Model of an ion on its first red and second blue sidebands with a Stark term: fourth level of a sector

A doublet (σz = ±1, σ₊ = σ₋† = |↑⟩⟨↓|) couples to an untruncated oscillator a. In units of a's quantum,
H = a†a + 0.1σz − 0.25σz a†a + (aσ₊ + a†σ₋) + 0.1(a†²σ₊ + a²σ₋).
Enclose the fourth-lowest eigenvalue E among the states that H connects to |0,↓⟩ (no quanta).

Bounds are rounded outwards (lower ones down, upper ones up). Gaps come from the printed numbers.

aσ₊ annihilates |0,↓⟩, and a†²σ₊ and a†σ₋ alternately generate |0,↓⟩, |2,↑⟩, |3,↓⟩, |5,↑⟩, |6,↓⟩, …. In this chain d(n) = ⟨n|H|n⟩ and β(n) = ⟨n−1|H|n⟩², counting sites from 0.
|3j,↓⟩: d(2j) = 3j − 0.1 + 0.25(3j) = 3.75j − 0.1, β(2j) = 3j.
|3j+2,↑⟩: d(2j+1) = (3j+2) + 0.1 − 0.25(3j+2) = 2.25j + 1.6, β(2j+1) = 0.01(3j+2)(3j+1).
Thus d = −0.1, 1.6, 3.65, 3.85, 7.4, 6.1, 11.15, 8.35, … and β = 0, 0.02, 3, 0.2, 6, 0.56, 9, 1.1, ….

For any weight q > 0, a link can lower the energy by at most qψ(n)² + (β/q)ψ(n−1)², by a completed square. So H ≥ diag R, with R(n) = d(n) − q(n) − β(n+1)/q(n+1) and q(0) = 0. For the tail, q(2j) = 0.625(3j) and q(2j+1) = 0.16(3j+2) give
R(2j) = 3.75j − 0.1 − 0.625(3j) − 0.0625(3j+1) = 1.6875j − 0.1625,
R(2j+1) = 2.25j + 1.6 − 0.16(3j+2) − 1.6 = 1.77j − 0.32.
Beyond site 9, R(n) ≥ R(10) = 8.275 ≥ x = 4.542, so there the pivots of H − x, eliminated inwards by p(n) = d(n) − x − β(n+1)/p(n+1), are at least q(n). From q(10) = 9.375, rounding down:
p(9): 6.058 − 15/9.375 → 4.458
p(8): 10.358 − 1.82/4.458 → 9.949
p(7): 3.808 − 12/9.949 → 2.601
p(6): 6.608 − 1.1/2.601 → 6.185
p(5): 1.558 − 9/6.185 → 0.102
p(4): 2.858 − 0.56/0.102 → −2.633
p(3): −0.692 + 6/2.633 → 1.586
p(2): −0.892 − 0.2/1.586 → −1.019
p(1): −2.942 + 3/1.019 → 0.002
p(0): −4.642 − 0.02/0.002 → −14.642
With three negative pivots, Sylvester's law of inertia allows at most three levels below x, so E ≥ 4.542.

Cutting the chain after site 9 can only raise each level (Ritz). At x = 4.545, rounding up:
p(9): 6.055 → 6.055
p(8): 10.355 − 1.82/6.055 → 10.055
p(7): 3.805 − 12/10.055 → 2.612
p(6): 6.605 − 1.1/2.612 → 6.184
p(5): 1.555 − 9/6.184 → 0.1
p(4): 2.855 − 0.56/0.1 → −2.745
p(3): −0.695 + 6/2.745 → 1.491
p(2): −0.895 − 0.2/1.491 → −1.029
p(1): −2.945 + 3/1.029 → −0.029
p(0): −4.645 + 0.02/0.029 → −3.955
Four are negative, so E < 4.545.

Likewise, with more digits and enough sites to converge, for levels 1 to 5:
level | uncoupled | lower | upper
1 | −0.1 | −0.1220 | −0.1219
2 | 1.6 | 0.6119 | 0.6120
3 | 3.65 | 2.5172 | 2.5173
4 | 3.85 | 4.5431 | 4.5432
5 | 6.1 | 4.7254 | 4.7255
Levels 4 and 5 stay at least 0.182 apart.

Levels 3 to 5 have the mean spacing D ≈ 1.10. Each row is a separate certificate, whose pivots keep more digits than the worked ones.
last site kept | lower (pivots) | upper (chain cut there) | gap/D | time
3 | 3.21 (tail) | 4.80 | 1.4 | 3 ms
4 | 3.22 (tail) | 4.69 | 1.3 | 3 ms
6 | 4.512 | 4.595 | 0.075 | 4 ms
8 | 4.5418 | 4.5442 | 0.0022 | 4 ms
10 | 4.543167 | 4.543184 | 1.5e-5 | 3 ms
12 | 4.543178150 | 4.543178210 | 5.5e-8 | 3 ms
(tail): set by the least R further out.

The uncertified eigenvector's largest weights are 60% on |8,↑⟩, 16% on |3,↓⟩ and 14% on |9,↓⟩, with ⟨a†a⟩ ≈ 7.04 and ⟨σz⟩ ≈ 0.375.